What an optimal P, Q and G certificate looks like

Example 1: phosphinine, in STO-3G

Phosphinine (C₅H₅P, SMILES c1ccpcc1, with its heavy atoms numbered from the left). Its nuclei are fixed at these points, in Å:
C1 0 0 1.678
C2 0 1.215 1.011
C3 0 1.327 −0.364
P 0 0 −1.48
C5 0 −1.327 −0.364
C6 0 −1.215 1.011
H7 0 0 2.758
H8 0 2.123 1.601
H9 0 2.32 −0.798
H10 0 −2.32 −0.798
H11 0 −2.123 1.601
We keep 30 electrons in 29 localized RHF/STO-3G orbitals, and freeze 20 core electrons. Filled in Hartree–Fock: 1 = σ(C1–C2), 2 = π(C2–C1–C6), 3 = σ(C1–C6), 4 = σ(C1–H7), 5 = σ(C2–C3), 6 = π(C2–C3–P), 7 = σ(C2–H8), 8 = σ(C3–P), 9 = σ(C3–H9), 10 = sp(P), 11 = σ(P–C5), 12 = π(P–C5–C6), 13 = σ(C5–C6), 14 = σ(C5–H10), 15 = σ(C6–H11). Empty: 16 = σ*(C1–C2), 17 = π*(C1–C2–C3), 18 = π*(C1–C6–C5), 19 = σ*(C1–C6), 20 = σ*(C1–H7), 21 = σ*(C2–C3), 22 = σ*(C2–H8), 23 = σ*(C3–P), 24 = π*(C3–P–C5), 25 = σ*(C3–H9), 26 = σ*(P–C5), 27 = σ*(C5–C6), 28 = σ*(C5–H10), 29 = σ*(C6–H11).

H is the Hamiltonian in these orbitals, defined by its integrals rounded to doubles, and E₀ is its lowest singlet energy, in this finite basis and not the continuum. Energies are in millihartree, measured from the Hartree–Fock energy, rounded to −526.80792 hartree. Hartree–Fock means the solution that our iterations reach, which need not be the lowest. Bounds are proved, rounding errors included, and other numbers are only computed. The bounds are rounded outwards, and the windows between them come from the printed numbers. A solve can stop short of its optimum, usually by under 0.1 millihartree, so two solves of the same program can differ slightly.

A lower bound L comes from a semidefinite program that writes H − L as a sum of squares, plus terms that vanish at this electron number and spin. The P, Q and G conditions supply the squares O†O in which O is a sum of terms a_p a_q (P), of terms a†_p a†_q (Q), or of terms a†_p a_q and a constant (G).

An upper bound comes from a trial state, for which we try two or more choices of orbitals and starting point, suggested by a rough solve of a larger program that also has squares of cubic operators, and keep the most promising. Apart from the bound, we compute the state's second-order perturbation correction, from a random sample of its terms if there are too many to sum.

A selected-CI trial state of about 1 million determinants in localized orbitals gives E₀ ≤ −409.6, and second-order perturbation theory would lower its energy by 7.6. P, Q and G give E₀ ≥ −603.2, so the window between the bounds is 193.6 wide.

Each condition splits into blocks by the spin of O. Singlet P has the terms b(p,q) = (a_p↑ a_q↓ + a_q↑ a_p↓)/√2 and b(p,p) = a_p↑ a_p↓, and singlet Q has their adjoints. Singlet G has e(p,q) = (a†_p↑ a_q↑ + a†_p↓ a_q↓)/√2. For a triplet block we show one spin component, which carries the weight of all three. Every term of G has its Hartree–Fock mean subtracted. A block's weight is the sum of its squared coefficients, its rank counts its orthogonal squares that weigh over 1 millihartree, and its slack is the mean of its squares in the trial state. The slacks add up to the window, apart from rounding. A spin multiplet of squares counts once in the rank, and in full in the weight.
block | rank | weight | slack
singlet P | 68 | 1800 | 7.45
triplet P | 29 | 4100 | 8.02
singlet Q | 88 | 4400 | 18.26
triplet Q | 29 | 2600 | 8.97
singlet G | 207 | 32000 | 115.79
triplet G | 109 | 10000 | 35.03

Let Z be a block's Gram matrix, so that its squares sum to Σ Z_AB A†B over its terms A and B. A term's weight is Z_AA. Completing the square on A splits off Z_AA O†O, with O = Σ_B (Z_AB/Z_AA) B. The bound is tight only if O nearly annihilates the ground state. If Hartree–Fock dominates that state, O is built mostly of terms that annihilate Hartree–Fock, and uses the other terms X to cancel what correlation leaves. If X is nearly orthogonal to the rest of those, its best coefficient is about −Σ_B c_B ⟨X†B⟩/⟨X†X⟩, where the c_B are the coefficients of the terms that annihilate Hartree–Fock. Below, means are in the trial state, in thousandths.

Singlet P. Here are some of its heaviest terms.
term | orbitals | weight
b(16,16) | σ*(C1–C2) | 88
b(21,21) | σ*(C2–C3) | 86
b(25,25) | σ*(C3–H9) | 78
b(22,22) | σ*(C2–H8) | 75
b(20,20) | σ*(C1–H7) | 74
b(26,26) | σ*(P–C5) | 73
b(17,17) | π*(C1–C2–C3) | 32
b(22,7) | σ*(C2–H8) and σ(C2–H8) | 23

Complete the square on b(16,16). The largest term of O that doesn't annihilate Hartree–Fock is X = b(1,1), for σ(C1–C2), with ⟨X†X⟩ = 984. The largest that do are these.
term B | orbitals | coefficient | ⟨B†B⟩ | ⟨X†B⟩
b(16,16) | σ*(C1–C2) | 1.00 | 3.7 | −56
b(20,20) | σ*(C1–H7) | 0.47 | 7.8 | −7
b(22,22) | σ*(C2–H8) | 0.46 | 7.9 | −7
b(21,21) | σ*(C2–C3) | 0.41 | 3.6 | −6
b(19,19) | σ*(C1–C6) | 0.40 | 3.7 | −6
b(17,17) | π*(C1–C2–C3) | 0.25 | 20.2 | −8
These suggest −(−1.00·56 − 0.47·7 − 0.46·7 − 0.41·6 − 0.40·6 − 0.25·8)/984 = 0.070 for the coefficient of X, and the certificate has 0.116.
With only the terms that annihilate Hartree–Fock, ⟨O†O⟩ would be 17.4. With all its terms it is 7.4.

Complete the square on b(21,21). The largest term of O that doesn't annihilate Hartree–Fock is X = b(5,5), for σ(C2–C3), with ⟨X†X⟩ = 984. The largest that do are these.
term B | orbitals | coefficient | ⟨B†B⟩ | ⟨X†B⟩
b(21,21) | σ*(C2–C3) | 1.00 | 3.6 | −54
b(22,22) | σ*(C2–H8) | 0.47 | 7.9 | −7
b(25,25) | σ*(C3–H9) | 0.47 | 8.0 | −7
b(16,16) | σ*(C1–C2) | 0.41 | 3.7 | −6
b(23,23) | σ*(C3–P) | 0.35 | 6.6 | −6
b(17,17) | π*(C1–C2–C3) | 0.27 | 20.2 | −8
b(22,16) | σ*(C2–H8) and σ*(C1–C2) | 0.15 | 0.78 | −7
b(24,17) | π*(C3–P–C5) and π*(C1–C2–C3) | 0.12 | 14.9 | −2
These suggest −(−1.00·54 − 0.47·7 − 0.47·7 − 0.41·6 − 0.35·6 − 0.27·8 − 0.15·7 − 0.12·2)/984 = 0.070 for the coefficient of X, and the certificate has 0.113.
With only the terms that annihilate Hartree–Fock, ⟨O†O⟩ would be 18.5. With all its terms it is 7.4.

Triplet P. Here are some of its heaviest terms.
term | orbitals | weight
a22↑ a7↑ | σ*(C2–H8) and σ(C2–H8) | 370
a19↑ a3↑ | σ*(C1–C6) and σ(C1–C6) | 350
a28↑ a14↑ | σ*(C5–H10) and σ(C5–H10) | 330
a21↑ a5↑ | σ*(C2–C3) and σ(C2–C3) | 320
a26↑ a11↑ | σ*(P–C5) and σ(P–C5) | 130
a19↑ a2↑ | σ*(C1–C6) and π(C2–C1–C6) | 30
a27↑ a12↑ | σ*(C5–C6) and π(P–C5–C6) | 25
a26↑ a10↑ | σ*(P–C5) and sp(P) | 19

Complete the square on a22↑ a7↑. The largest term of O that doesn't annihilate Hartree–Fock is X = a8↑ a7↑, for σ(C3–P) and σ(C2–H8), with ⟨X†X⟩ = 977. The largest that do are these.
term B | orbitals | coefficient | ⟨B†B⟩ | ⟨X†B⟩
a22↑ a7↑ | σ*(C2–H8) and σ(C2–H8) | 1.00 | 1.3 | −1
a21↑ a5↑ | σ*(C2–C3) and σ(C2–C3) | 0.42 | 2.6 | 0
a16↑ a1↑ | σ*(C1–C2) and σ(C1–C2) | −0.41 | 2.4 | 0
a22↑ a5↑ | σ*(C2–H8) and σ(C2–C3) | −0.12 | 9.9 | 0
a22↑ a1↑ | σ*(C2–H8) and σ(C1–C2) | −0.12 | 9.9 | 0
a16↑ a5↑ | σ*(C1–C2) and σ(C2–C3) | 0.09 | 9.4 | 0
These suggest −(−1.00·1)/977 = 0.001 for the coefficient of X, and the certificate has 0.007.
With only the terms that annihilate Hartree–Fock, ⟨O†O⟩ would be 1.8. With all its terms it is 1.9.

Complete the square on a26↑ a11↑. The largest term of O that doesn't annihilate Hartree–Fock is X = a11↑ a10↑, for σ(P–C5) and sp(P), with ⟨X†X⟩ = 980. The largest that do are these.
term B | orbitals | coefficient | ⟨B†B⟩ | ⟨X†B⟩
a26↑ a11↑ | σ*(P–C5) and σ(P–C5) | 1.00 | 4.4 | −7
a28↑ a14↑ | σ*(C5–H10) and σ(C5–H10) | −0.87 | 1.5 | 0
a27↑ a13↑ | σ*(C5–C6) and σ(C5–C6) | −0.77 | 2.6 | 0
a26↑ a10↑ | σ*(P–C5) and sp(P) | −0.36 | 12.6 | 3
a29↑ a15↑ | σ*(C6–H11) and σ(C6–H11) | 0.19 | 1.3 | 0
These suggest −(−1.00·7 − 0.36·3)/980 = 0.008 for the coefficient of X, and the certificate has 0.012.
With only the terms that annihilate Hartree–Fock, ⟨O†O⟩ would be 5.4. With all its terms it is 5.6.

Singlet Q. Here are some of its heaviest terms.
term | orbitals | weight
b(10,10)† | sp(P) | 410
b(1,1)† | σ(C1–C2) | 210
b(5,5)† | σ(C2–C3) | 210
b(7,7)† | σ(C2–H8) | 170
b(8,8)† | σ(C3–P) | 160
b(24,10)† | π*(C3–P–C5) and sp(P) | 73
b(13,12)† | σ(C5–C6) and π(P–C5–C6) | 53
b(25,9)† | σ*(C3–H9) and σ(C3–H9) | 50

Complete the square on b(10,10)†. The largest term of O that doesn't annihilate Hartree–Fock is X = b(24,24)†, for π*(C3–P–C5), with ⟨X†X⟩ = 907. The largest that do are these.
term B | orbitals | coefficient | ⟨B†B⟩ | ⟨X†B⟩
b(10,10)† | sp(P) | 1.00 | 4.3 | −39
b(10,8)† | sp(P) and σ(C3–P) | 0.17 | 0.66 | 1
b(11,10)† | σ(P–C5) and sp(P) | 0.17 | 0.66 | 1
b(23,8)† | σ*(C3–P) and σ(C3–P) | −0.11 | 11.1 | 0
b(26,11)† | σ*(P–C5) and σ(P–C5) | 0.11 | 11.1 | 0
b(8,8)† | σ(C3–P) | 0.10 | 5.3 | −6
b(11,11)† | σ(P–C5) | 0.10 | 5.3 | −6
b(24,12)† | π*(C3–P–C5) and π(P–C5–C6) | −0.09 | 40.2 | −1
These suggest −(−1.00·39 + 0.17·1 + 0.17·1 − 0.10·6 − 0.10·6 + 0.09·1)/907 = 0.044 for the coefficient of X, and the certificate has 0.089.
With only the terms that annihilate Hartree–Fock, ⟨O†O⟩ would be 6.9. With all its terms it is 5.1.

Triplet Q. Here are some of its heaviest terms.
term | orbitals | weight
a†28↑ a†14↑ | σ*(C5–H10) and σ(C5–H10) | 140
a†23↑ a†8↑ | σ*(C3–P) and σ(C3–P) | 140
a†22↑ a†7↑ | σ*(C2–H8) and σ(C2–H8) | 110
a†27↑ a†13↑ | σ*(C5–C6) and σ(C5–C6) | 110
a†20↑ a†4↑ | σ*(C1–H7) and σ(C1–H7) | 100
a†16↑ a†1↑ | σ*(C1–C2) and σ(C1–C2) | 91
a†24↑ a†10↑ | π*(C3–P–C5) and sp(P) | 59
a†18↑ a†13↑ | π*(C1–C6–C5) and σ(C5–C6) | 58

Complete the square on a†28↑ a†14↑. The largest term of O that doesn't annihilate Hartree–Fock is X = a†28↑ a†23↑, for σ*(C5–H10) and σ*(C3–P), with ⟨X†X⟩ = 975. The largest that do are these.
term B | orbitals | coefficient | ⟨B†B⟩ | ⟨X†B⟩
a†28↑ a†14↑ | σ*(C5–H10) and σ(C5–H10) | 1.00 | 1.5 | −1
a†26↑ a†11↑ | σ*(P–C5) and σ(P–C5) | −0.28 | 2.4 | 0
a†24↑ a†12↑ | π*(C3–P–C5) and π(P–C5–C6) | 0.25 | 27.4 | 0
a†18↑ a†12↑ | π*(C1–C6–C5) and π(P–C5–C6) | 0.23 | 29.9 | 0
a†19↑ a†3↑ | σ*(C1–C6) and σ(C1–C6) | −0.21 | 2.3 | 0
a†17↑ a†12↑ | π*(C1–C2–C3) and π(P–C5–C6) | −0.14 | 41.2 | 0
These suggest −(−1.00·1)/975 = 0.001 for the coefficient of X, and the certificate has 0.006.
With only the terms that annihilate Hartree–Fock, ⟨O†O⟩ would be 3.6. With all its terms it is 3.7.

Singlet G. Here are some of its heaviest terms.
term | orbitals | weight
e(1,16) | σ*(C1–C2) → σ(C1–C2) | 700
e(5,21) | σ*(C2–C3) → σ(C2–C3) | 690
e(4,20) | σ*(C1–H7) → σ(C1–H7) | 680
e(15,29) | σ*(C6–H11) → σ(C6–H11) | 680
e(14,28) | σ*(C5–H10) → σ(C5–H10) | 670
e(11,26) | σ*(P–C5) → σ(P–C5) | 530
e(28,28) | σ*(C5–H10) | 490
e(9,9) | σ(C3–H9) | 490

Complete the square on e(1,16). The largest term of O that doesn't annihilate Hartree–Fock is X = e(17,2), for π(C2–C1–C6) → π*(C1–C2–C3), with ⟨X†X⟩ = 927. The largest that do are these.
term B | orbitals | coefficient | ⟨B†B⟩ | ⟨X†B⟩
e(1,16) | σ*(C1–C2) → σ(C1–C2) | 1.00 | 10.6 | −58
e(2,17) | π*(C1–C2–C3) → π(C2–C1–C6) | 0.26 | 24.3 | −64
e(21,21) | σ*(C2–C3) | −0.23 | 13.7 | 0
e(22,22) | σ*(C2–H8) | −0.23 | 18.2 | 0
e(20,20) | σ*(C1–H7) | 0.23 | 18.1 | 0
e(19,19) | σ*(C1–C6) | 0.23 | 13.6 | 0
These suggest −(−1.00·58 − 0.26·64)/927 = 0.081 for the coefficient of X, and the certificate has 0.145.
With only the terms that annihilate Hartree–Fock, ⟨O†O⟩ would be 33.3. With all its terms it is 5.4.

Complete the square on e(11,26). The largest term of O that doesn't annihilate Hartree–Fock is X = e(24,12), for π(P–C5–C6) → π*(C3–P–C5), with ⟨X†X⟩ = 916. The largest that do are these.
term B | orbitals | coefficient | ⟨B†B⟩ | ⟨X†B⟩
e(11,26) | σ*(P–C5) → σ(P–C5) | 1.00 | 14.8 | 67
e(27,27) | σ*(C5–C6) | −0.30 | 13.7 | 0
e(28,28) | σ*(C5–H10) | −0.30 | 18.6 | 0
e(12,24) | π*(C3–P–C5) → π(P–C5–C6) | −0.28 | 30.6 | −76
e(13,13) | σ(C5–C6) | −0.28 | 13.3 | 0
e(10,10) | sp(P) | 0.27 | 11.1 | 0
These suggest −(1.00·67 + 0.28·76)/916 = −0.096 for the coefficient of X, and the certificate has −0.174.
With only the terms that annihilate Hartree–Fock, ⟨O†O⟩ would be 50.3. With all its terms it is 7.0.

Triplet G. Here are some of its heaviest terms.
term | orbitals | weight
a†9↓ a25↑ | σ*(C3–H9) → σ(C3–H9) | 430
a†15↓ a29↑ | σ*(C6–H11) → σ(C6–H11) | 420
a†3↓ a19↑ | σ*(C1–C6) → σ(C1–C6) | 260
a†13↓ a27↑ | σ*(C5–C6) → σ(C5–C6) | 260
a†10↓ a10↑ | sp(P) | 210
a†8↓ a23↑ | σ*(C3–P) → σ(C3–P) | 200
a†4↓ a4↑ | σ(C1–H7) | 190
a†15↓ a15↑ | σ(C6–H11) | 190

Complete the square on a†9↓ a25↑. The largest term of O that doesn't annihilate Hartree–Fock is X = a†25↓ a9↑, for σ(C3–H9) → σ*(C3–H9), with ⟨X†X⟩ = 987. The largest that do are these.
term B | orbitals | coefficient | ⟨B†B⟩ | ⟨X†B⟩
a†9↓ a25↑ | σ*(C3–H9) → σ(C3–H9) | 1.00 | 8.3 | 86
a†5↓ a21↑ | σ*(C2–C3) → σ(C2–C3) | −0.22 | 4.1 | −8
a†8↓ a23↑ | σ*(C3–P) → σ(C3–P) | 0.20 | 6.1 | 10
a†25↓ a25↑ | σ*(C3–H9) | 0.10 | 2.7 | 0
a†9↓ a21↑ | σ*(C2–C3) → σ(C3–H9) | −0.09 | 0.43 | −4
a†9↓ a23↑ | σ*(C3–P) → σ(C3–H9) | 0.08 | 0.66 | 4
a†6↓ a6↑ | π(C2–C3–P) | −0.05 | 26.8 | 0
a†8↓ a9↑ | σ(C3–H9) → σ(C3–P) | −0.04 | 12.1 | 1
These suggest −(1.00·86 + 0.22·8 + 0.20·10 + 0.09·4 + 0.08·4 − 0.04·1)/987 = −0.092 for the coefficient of X, and the certificate has −0.116.
With only the terms that annihilate Hartree–Fock, ⟨O†O⟩ would be 10.9. With all its terms it is 2.3.

Complete the square on a†15↓ a29↑. The largest term of O that doesn't annihilate Hartree–Fock is X = a†29↓ a15↑, for σ(C6–H11) → σ*(C6–H11), with ⟨X†X⟩ = 987. The largest that do are these.
term B | orbitals | coefficient | ⟨B†B⟩ | ⟨X†B⟩
a†15↓ a29↑ | σ*(C6–H11) → σ(C6–H11) | 1.00 | 8.2 | 86
a†13↓ a27↑ | σ*(C5–C6) → σ(C5–C6) | −0.22 | 4.1 | −8
a†3↓ a19↑ | σ*(C1–C6) → σ(C1–C6) | −0.22 | 4.2 | −8
a†29↓ a29↑ | σ*(C6–H11) | 0.11 | 2.4 | 0
a†15↓ a19↑ | σ*(C1–C6) → σ(C6–H11) | −0.08 | 0.44 | −4
a†15↓ a27↑ | σ*(C5–C6) → σ(C6–H11) | −0.07 | 0.44 | −4
a†18↓ a18↑ | π*(C1–C6–C5) | −0.06 | 26.7 | 1
These suggest −(1.00·86 + 0.22·8 + 0.22·8 + 0.08·4 + 0.07·4 − 0.06·1)/987 = −0.091 for the coefficient of X, and the certificate has −0.116.
With only the terms that annihilate Hartree–Fock, ⟨O†O⟩ would be 10.6. With all its terms it is 2.4.

Example 2: methylenephosphorane with its C–P bond stretched to 2.35 Å, in cc-pVDZ

The definitions and methods carry over from above, with every symbol now referring to this example.

Methylenephosphorane (CH₅P, SMILES C=[PH3]), with its C–P bond stretched from 1.69 to 2.35 Å. Its nuclei are fixed at these points, in Å:
C −1.668 0.142 0
P 0.676 −0.033 0
H3 −2.088 −0.303 −0.899
H4 −2.088 −0.303 0.899
H5 1.196 0.662 −1.072
H6 1.654 −1.072 0
H7 1.196 0.662 1.072
We keep 14 electrons in 51 localized RHF/cc-pVDZ orbitals, and freeze 12 core electrons. Filled in Hartree–Fock: 1 = sp(C), 2 = σ(C–P), 3 = σ(C–H3), 4 = σ(C–H4), 5 = σ(P–H5), 6 = σ(P–H6), 7 = σ(P–H7). Empty: 8 = σ*(C–P), 9 = σ*(C–H3), 10 = σ*(C–H4), 11 = σ*(P–H5), 12 = σ*(P–H6), 13 = σ*(P–H7). Outer (empty, and beyond the valence shells): 14–22 = s, px, py, pz, dxy, dyz, dz², dxz, dx²−y² on C; 23–31 = s, px, py, pz, dxy, dyz, dz², dxz, dx²−y² on P; 32–35 = s, px, py, pz on H3; 36–39 = s, px, py, pz on H4; 40–43 = s, px, py, pz on H5; 44–47 = s, px, py, pz on H6; 48–51 = s, px, py, pz on H7.

Energies are in millihartree, measured from the Hartree–Fock energy, rounded to −381.35725 hartree.

A selected-CI trial state of about 1 million determinants in localized orbitals gives E₀ ≤ −309.7, and second-order perturbation theory would lower its energy by 13.3. P, Q and G give E₀ ≥ −416.5, so the window between the bounds is 106.8 wide.

block | rank | weight | slack
singlet P | 990 | 78000 | 17.07
triplet P | 841 | 150000 | 11.27
singlet Q | 14 | 1200 | 5.00
triplet Q | 0 | under 1 | 0.00
singlet G | 297 | 71000 | 54.52
triplet G | 182 | 39000 | 18.82

Singlet P. Here are some of its heaviest terms.
term | orbitals | weight
b(47,47) | outer pz(H6) | 550
b(46,46) | outer py(H6) | 540
b(39,39) | outer pz(H4) | 520
b(43,43) | outer pz(H5) | 510
b(51,51) | outer pz(H7) | 510
b(42,42) | outer py(H5) | 500
b(50,50) | outer py(H7) | 500
b(45,45) | outer px(H6) | 490

Complete the square on b(47,47). The largest term of O that doesn't annihilate Hartree–Fock is X = b(6,6), for σ(P–H6), with ⟨X†X⟩ = 971. The largest that do are these.
term B | orbitals | coefficient | ⟨B†B⟩ | ⟨X†B⟩
b(47,47) | outer pz(H6) | 1.00 | 0.64 | −24
b(46,46) | outer py(H6) | 0.26 | 0.49 | −21
b(44,12) | outer s(H6) and σ*(P–H6) | 0.24 | 0.35 | −15
b(45,45) | outer px(H6) | 0.23 | 0.53 | −22
b(44,6) | outer s(H6) and σ(P–H6) | −0.21 | 0.90 | −5
b(12,12) | σ*(P–H6) | 0.20 | 8.7 | −80
b(12,6) | σ*(P–H6) and σ(P–H6) | −0.19 | 12.0 | 11
b(44,44) | outer s(H6) | 0.12 | 0.56 | −22
These suggest −(−1.00·24 − 0.26·21 − 0.24·15 − 0.23·22 + 0.21·5 − 0.20·80 − 0.19·11 − 0.12·22)/971 = 0.060 for the coefficient of X, and the certificate has 0.075.
With only the terms that annihilate Hartree–Fock, ⟨O†O⟩ would be 4.2. With all its terms it is 0.21.

Complete the square on b(45,45). The largest term of O that doesn't annihilate Hartree–Fock is X = b(6,6), for σ(P–H6), with ⟨X†X⟩ = 971. The largest that do are these.
term B | orbitals | coefficient | ⟨B†B⟩ | ⟨X†B⟩
b(45,45) | outer px(H6) | 1.00 | 0.53 | −22
b(44,12) | outer s(H6) and σ*(P–H6) | 0.29 | 0.35 | −15
b(47,47) | outer pz(H6) | 0.25 | 0.64 | −24
b(46,46) | outer py(H6) | 0.24 | 0.49 | −21
b(12,12) | σ*(P–H6) | 0.24 | 8.7 | −80
b(44,44) | outer s(H6) | 0.19 | 0.56 | −22
These suggest −(−1.00·22 − 0.29·15 − 0.25·24 − 0.24·21 − 0.24·80 − 0.19·22)/971 = 0.063 for the coefficient of X, and the certificate has 0.081.
With only the terms that annihilate Hartree–Fock, ⟨O†O⟩ would be 4.8. With all its terms it is 0.26.

Triplet P. Here are some of its heaviest terms.
term | orbitals | weight
a35↑ a3↑ | outer pz(H3) and σ(C–H3) | 2400
a33↑ a3↑ | outer px(H3) and σ(C–H3) | 2000
a34↑ a3↑ | outer py(H3) and σ(C–H3) | 2000
a46↑ a6↑ | outer py(H6) and σ(P–H6) | 1700
a51↑ a7↑ | outer pz(H7) and σ(P–H7) | 1700
a45↑ a6↑ | outer px(H6) and σ(P–H6) | 1700
a47↑ a6↑ | outer pz(H6) and σ(P–H6) | 1600
a50↑ a7↑ | outer py(H7) and σ(P–H7) | 1600

Complete the square on a35↑ a3↑. Its largest terms are these.
term B | orbitals | coefficient | ⟨B†B⟩
a35↑ a3↑ | outer pz(H3) and σ(C–H3) | 1.00 | 0.076
a35↑ a1↑ | outer pz(H3) and sp(C) | −0.17 | 0.56
a9↑ a3↑ | σ*(C–H3) and σ(C–H3) | −0.10 | 2.3
a32↑ a3↑ | outer s(H3) and σ(C–H3) | −0.10 | 0.12
a35↑ a32↑ | outer pz(H3) and outer s(H3) | −0.09 | 0.0020
a33↑ a3↑ | outer px(H3) and σ(C–H3) | 0.09 | 0.082
With only the terms that annihilate Hartree–Fock, ⟨O†O⟩ would be 0.02. With all its terms it is 0.02.

Complete the square on a33↑ a3↑. Its largest terms are these.
term B | orbitals | coefficient | ⟨B†B⟩
a33↑ a3↑ | outer px(H3) and σ(C–H3) | 1.00 | 0.082
a33↑ a9↑ | outer px(H3) and σ*(C–H3) | −0.13 | 0.022
a33↑ a4↑ | outer px(H3) and σ(C–H4) | −0.12 | 0.80
a33↑ a1↑ | outer px(H3) and sp(C) | −0.12 | 0.76
a35↑ a3↑ | outer pz(H3) and σ(C–H3) | 0.10 | 0.076
a19↑ a3↑ | outer dyz(C) and σ(C–H3) | −0.08 | 1.3
With only the terms that annihilate Hartree–Fock, ⟨O†O⟩ would be 0.02. With all its terms it is 0.02.

Singlet Q. Here are some of its heaviest terms.
term | orbitals | weight
b(5,5)† | σ(P–H5) | 200
b(3,3)† | σ(C–H3) | 160
b(2,2)† | σ(C–P) | 81
b(1,1)† | sp(C) | 75
b(6,2)† | σ(P–H6) and σ(C–P) | 17
b(5,2)† | σ(P–H5) and σ(C–P) | 10

Complete the square on b(5,5)†. The largest term of O that doesn't annihilate Hartree–Fock is X = b(11,11)†, for σ*(P–H5), with ⟨X†X⟩ = 982. The largest that do are these.
term B | orbitals | coefficient | ⟨B†B⟩ | ⟨X†B⟩
b(5,5)† | σ(P–H5) | 1.00 | 12.8 | −79
b(5,2)† | σ(P–H5) and σ(C–P) | 0.15 | 3.0 | 15
b(2,2)† | σ(C–P) | 0.08 | 15.6 | −25
b(11,2)† | σ*(P–H5) and σ(C–P) | 0.06 | 32.2 | −2
b(5,1)† | σ(P–H5) and sp(C) | −0.06 | 0.83 | 2
b(7,7)† | σ(P–H7) | 0.05 | 12.8 | −9
b(6,6)† | σ(P–H6) | 0.04 | 13.3 | −8
These suggest −(−1.00·79 + 0.15·15 − 0.08·25 − 0.06·2 − 0.06·2 − 0.05·9 − 0.04·8)/982 = 0.081 for the coefficient of X, and the certificate has 0.105.
With only the terms that annihilate Hartree–Fock, ⟨O†O⟩ would be 13.7. With all its terms it is 4.1.

Singlet G. Here are some of its heaviest terms.
term | orbitals | weight
e(4,39) | outer pz(H4) → σ(C–H4) | 1200
e(3,34) | outer py(H3) → σ(C–H3) | 1100
e(4,37) | outer px(H4) → σ(C–H4) | 1000
e(6,47) | outer pz(H6) → σ(P–H6) | 910
e(6,46) | outer py(H6) → σ(P–H6) | 900
e(6,45) | outer px(H6) → σ(P–H6) | 870
e(7,50) | outer py(H7) → σ(P–H7) | 860
e(7,49) | outer px(H7) → σ(P–H7) | 820

Complete the square on e(4,39). The largest term of O that doesn't annihilate Hartree–Fock is X = e(39,4), for σ(C–H4) → outer pz(H4), with ⟨X†X⟩ = 982. The largest that do are these.
term B | orbitals | coefficient | ⟨B†B⟩ | ⟨X†B⟩
e(4,39) | outer pz(H4) → σ(C–H4) | 1.00 | 0.62 | −15
e(4,36) | outer s(H4) → σ(C–H4) | 0.16 | 1.5 | −7
e(4,10) | σ*(C–H4) → σ(C–H4) | 0.14 | 10.4 | 2
e(36,39) | outer pz(H4) → outer s(H4) | −0.14 | 0.68 | 0
e(1,39) | outer pz(H4) → sp(C) | −0.13 | 0.076 | 2
e(1,38) | outer py(H4) → sp(C) | −0.11 | 0.41 | 2
These suggest −(−1.00·15 − 0.16·7 + 0.14·2 − 0.13·2 − 0.11·2)/982 = 0.017 for the coefficient of X, and the certificate has 0.021.
With only the terms that annihilate Hartree–Fock, ⟨O†O⟩ would be 1.4. With all its terms it is 0.20.

Complete the square on e(6,47). The largest term of O that doesn't annihilate Hartree–Fock is X = e(47,6), for σ(P–H6) → outer pz(H6), with ⟨X†X⟩ = 979. The largest that do are these.
term B | orbitals | coefficient | ⟨B†B⟩ | ⟨X†B⟩
e(6,47) | outer pz(H6) → σ(P–H6) | 1.00 | 1.1 | −24
e(12,47) | outer pz(H6) → σ*(P–H6) | −0.33 | 1.1 | 0
e(47,44) | outer s(H6) → outer pz(H6) | 0.14 | 1.7 | −4
e(44,47) | outer pz(H6) → outer s(H6) | −0.12 | 1.1 | 0
e(1,47) | outer pz(H6) → sp(C) | 0.11 | 0.059 | −3
e(47,45) | outer px(H6) → outer pz(H6) | −0.08 | 1.1 | 3
e(12,30) | outer dxz(P) → σ*(P–H6) | 0.07 | 3.8 | 0
e(47,46) | outer py(H6) → outer pz(H6) | 0.06 | 1.0 | −2
These suggest −(−1.00·24 − 0.14·4 − 0.11·3 − 0.08·3 − 0.06·2)/979 = 0.026 for the coefficient of X, and the certificate has 0.033.
With only the terms that annihilate Hartree–Fock, ⟨O†O⟩ would be 1.7. With all its terms it is 0.28.

Triplet G. Here are some of its heaviest terms.
term | orbitals | weight
a†3↓ a35↑ | outer pz(H3) → σ(C–H3) | 1100
a†3↓ a33↑ | outer px(H3) → σ(C–H3) | 1000
a†4↓ a38↑ | outer py(H4) → σ(C–H4) | 970
a†7↓ a51↑ | outer pz(H7) → σ(P–H7) | 940
a†5↓ a43↑ | outer pz(H5) → σ(P–H5) | 940
a†6↓ a45↑ | outer px(H6) → σ(P–H6) | 860
a†6↓ a46↑ | outer py(H6) → σ(P–H6) | 860
a†7↓ a50↑ | outer py(H7) → σ(P–H7) | 820

Complete the square on a†3↓ a35↑. The largest term of O that doesn't annihilate Hartree–Fock is X = a†35↓ a3↑, for σ(C–H3) → outer pz(H3), with ⟨X†X⟩ = 982. The largest that do are these.
term B | orbitals | coefficient | ⟨B†B⟩ | ⟨X†B⟩
a†3↓ a35↑ | outer pz(H3) → σ(C–H3) | 1.00 | 0.47 | 15
a†1↓ a35↑ | outer pz(H3) → sp(C) | −0.16 | 0.052 | −2
a†3↓ a34↑ | outer py(H3) → σ(C–H3) | 0.11 | 0.65 | −2
a†3↓ a33↑ | outer px(H3) → σ(C–H3) | 0.09 | 0.69 | −2
a†4↓ a19↑ | outer dyz(C) → σ(C–H4) | 0.07 | 0.39 | 0
a†4↓ a21↑ | outer dxz(C) → σ(C–H4) | 0.07 | 0.41 | 0
a†2↓ a35↑ | outer pz(H3) → σ(C–P) | −0.06 | 0.024 | −1
a†4↓ a34↑ | outer py(H3) → σ(C–H4) | −0.06 | 0.036 | 0
These suggest −(1.00·15 + 0.16·2 − 0.11·2 − 0.09·2 + 0.06·1)/982 = −0.015 for the coefficient of X, and the certificate has −0.017.
With only the terms that annihilate Hartree–Fock, ⟨O†O⟩ would be 0.43. With all its terms it is 0.06.

Complete the square on a†3↓ a33↑. The largest term of O that doesn't annihilate Hartree–Fock is X = a†33↓ a3↑, for σ(C–H3) → outer px(H3), with ⟨X†X⟩ = 982. The largest that do are these.
term B | orbitals | coefficient | ⟨B†B⟩ | ⟨X†B⟩
a†3↓ a33↑ | outer px(H3) → σ(C–H3) | 1.00 | 0.69 | 19
a†4↓ a33↑ | outer px(H3) → σ(C–H4) | −0.10 | 0.030 | −2
a†3↓ a35↑ | outer pz(H3) → σ(C–H3) | 0.10 | 0.47 | −2
a†9↓ a33↑ | outer px(H3) → σ*(C–H3) | 0.10 | 0.83 | 0
a†1↓ a33↑ | outer px(H3) → sp(C) | −0.09 | 0.063 | −1
a†3↓ a15↑ | outer px(C) → σ(C–H3) | −0.08 | 0.14 | 3
a†3↓ a20↑ | outer dz²(C) → σ(C–H3) | −0.07 | 0.37 | 6
a†1↓ a20↑ | outer dz²(C) → sp(C) | 0.06 | 0.60 | 0
These suggest −(1.00·19 + 0.10·2 − 0.10·2 + 0.09·1 − 0.08·3 − 0.07·6)/982 = −0.019 for the coefficient of X, and the certificate has −0.022.
With only the terms that annihilate Hartree–Fock, ⟨O†O⟩ would be 0.60. With all its terms it is 0.08.